When does a Dirac level dive? Critical couplings of a hollow shell of charge in two dimensions

In the continuum in two dimensions (ħ = c = 1, unit mass), the radial Dirac equations are G′ + κG/r = (1 + E − V)F and F′ − κF/r = (1 − E + V)G. Here V = −ζf, with f = 1/0.031 for r < 0.031 and 1/r beyond. For κ = −1/2, 1/2 and −3/2, bound the ζ at which the lowest level reaches the lower continuum, E = −1. Errors are relative to that ζ.

Bounds are rounded outwards (lower ones down, upper ones up). Errors come from the printed numbers.

At E = −1, eliminating F leaves the form ∫[(G′ + κG/r)²/(ζf) + (2 − ζf)G²] dr, which is positive until the level dives. Completing the square with any y(r) gives ζ ≥ inf L, where L = (2 + y′ − 2κy/r)/((1 + y²)f). Setting the form to zero for a trial G, with averages in G², gives ζ ≤ (1 + √(1 + PK))/P, with P = ⟨f⟩ and K = ⟨(G′/G + κ/r)²/f⟩. From a simple start, and with coefficients from convex optimization, each step adds the term that does best and can be rounded and proved in interval arithmetic, with near ties going to the shorter formula. A few of the others, picked by rank, are compared with it, using unrounded and uncertified optima. The tables give L at a few radii, the lower bound's error, and the time to round and prove it. Errors are measured from the middle of a validated node count's interval.

Take κ = −1/2.
1. With y = 0.9, L = (2 + 0.9/r)/(1.81f) ≥ 0.531, tightest at r ≈ 0.031.
2. Adding ln(1 + 100r) removes 71% of the error. That gain would be 99% as large with 1/(0.1 + r) and 48% with 1/(0.01 + r). The constant drops out. With y = 0.46 ln(1 + 100r), y′ + y/r = 0.46 ln(1 + 100r)/r + 46/(1 + 100r) and L ≥ 0.745, tightest at r ≈ 0.031 and 0.30.
3. Adding r e^(−100r) removes 44% of the error. That gain would be 80% as large with r/(0.0004 + r²) and under 1% with e^(−100r). With y = 0.424 ln(1 + 100r) − 30r e^(−100r), y′ + y/r = 0.424 ln(1 + 100r)/r + 42.4/(1 + 100r) + 60(50r − 1)e^(−100r) and L ≥ 0.784, tightest at r ≈ 0.031 and 0.19.
A node count gives 0.8333 < ζ < 0.8334.
step | L(0.008) | L(0.032) | L(0.091) | L(0.29) | L(1) | error | time
1 | 1.961 | 0.533 | 0.598 | 0.818 | 1.602 | 36% | 9 ms
2 | 1.772 | 0.748 | 0.779 | 0.751 | 0.831 | 11% | 30 ms
3 | 1.232 | 0.787 | 0.789 | 0.790 | 0.906 | 5.9% | 40 ms
G = √r e^(−6.8r) has P ≈ 11.0969 and K = ⟨6.8²/f⟩ ≈ 6.83455, so ζ ≤ 0.881 (5.7%). G = √r e^(−3.9√r) has P ≈ 7.73243 and K = ⟨(1.95/√r)²/f⟩ ≈ 4.08630, so ζ ≤ 0.868 (4.2%).

Take κ = 1/2.
1. With y = −0.9, L = (2 + 0.9/r)/(1.81f) ≥ 0.53, tightest at r ≈ 0.031.
2. Adding 1/r removes 67% of the error. That gain would be 99% as large with 1/√r. The constant drops out. With y = −0.054/r, y′ − y/r = 0.108/r² and L ≥ 0.87, tightest at r ≈ 0.031 and 0.20.
3. Adding r e^(−50r) removes 41% of the error. That gain would be 39% as large with e^(−20r). With y = −0.064/r + 58r e^(−50r), y′ − y/r = 0.128/r² − 2900r e^(−50r) and L ≥ 0.938, tightest at r ≈ 0.031, 0.084 and 0.20.
A node count gives 1.0345 < ζ < 1.0346.
step | L(0.007) | L(0.027) | L(0.069) | L(0.22) | L(1) | error | time
1 | 2.24 | 0.61 | 0.57 | 0.74 | 1.60 | 49% | 9 ms
2 | 1.13 | 0.93 | 1.06 | 0.88 | 2.10 | 16% | 30 ms
3 | 1.015 | 1.003 | 0.948 | 0.940 | 2.119 | 9.3% | 50 ms
G = r^(3/2) e^(−13r) has P ≈ 8.54854 and K = ⟨(2/r − 13)²/f⟩ ≈ 9.51456, so ζ ≤ 1.18 (14%). G = r^(5/2) e^(−15r^(1/3)) has P ≈ 6.50840 and K = ⟨(3/r − 5/r^(2/3))²/f⟩ ≈ 5.18216, so ζ ≤ 1.060 (2.5%).

Take κ = −3/2.
1. With y = 1, L = (2 + 3/r)/(2f) ≥ 1.53, tightest at r ≈ 0.031.
2. Adding r/(0.0001 + r²) removes 69% of the error. That gain would be 91% as large with r/√(0.0025 + r²). With y = 1.16 − 0.019r/(0.0001 + r²), y′ + 3y/r = 3.48/r − 760(1 + 5000r²)/(1 + 10000r²)² and L ≥ 1.696, tightest at r ≈ 0.11.
3. Adding r/√(0.25 + r²) removes 45% of the error. That gain would be 96% as large with e^(−2r). With y = 1.11 − 0.0185r/(0.0001 + r²) + 0.68r/√(0.25 + r²), y′ + 3y/r = 3.33/r − 740(1 + 5000r²)/(1 + 10000r²)² + 5.44(1 + 3r²)/(1 + 4r²)^(3/2) and L ≥ 1.729, tightest at r ≈ 0.031 and 0.17.
A node count gives 1.7692 < ζ < 1.7693.
step | L(0.02) | L(0.042) | L(0.095) | L(0.23) | L(0.7) | error | time
1 | 2.36 | 1.54 | 1.59 | 1.73 | 2.20 | 14% | 10 ms
2 | 2.266 | 1.733 | 1.698 | 1.747 | 2.113 | 4.1% | 80 ms
3 | 2.280 | 1.768 | 1.738 | 1.730 | 1.773 | 2.3% | 0.1 s
G = r^(3/2) e^(−19r) has P ≈ 12.2289 and K = ⟨19²/f⟩ ≈ 38.0838, so ζ ≤ 1.849 (4.5%). G = r^(5/2) e^(−17r^(1/3)) has P ≈ 9.25576 and K = ⟨(1/r − 17/(3r^(2/3)))²/f⟩ ≈ 25.8203, so ζ ≤ 1.782 (0.72%).

The local and trial bounds alone prove that κ = −1/2 dives before κ = 1/2, and prove that κ = 1/2 dives before κ = −3/2.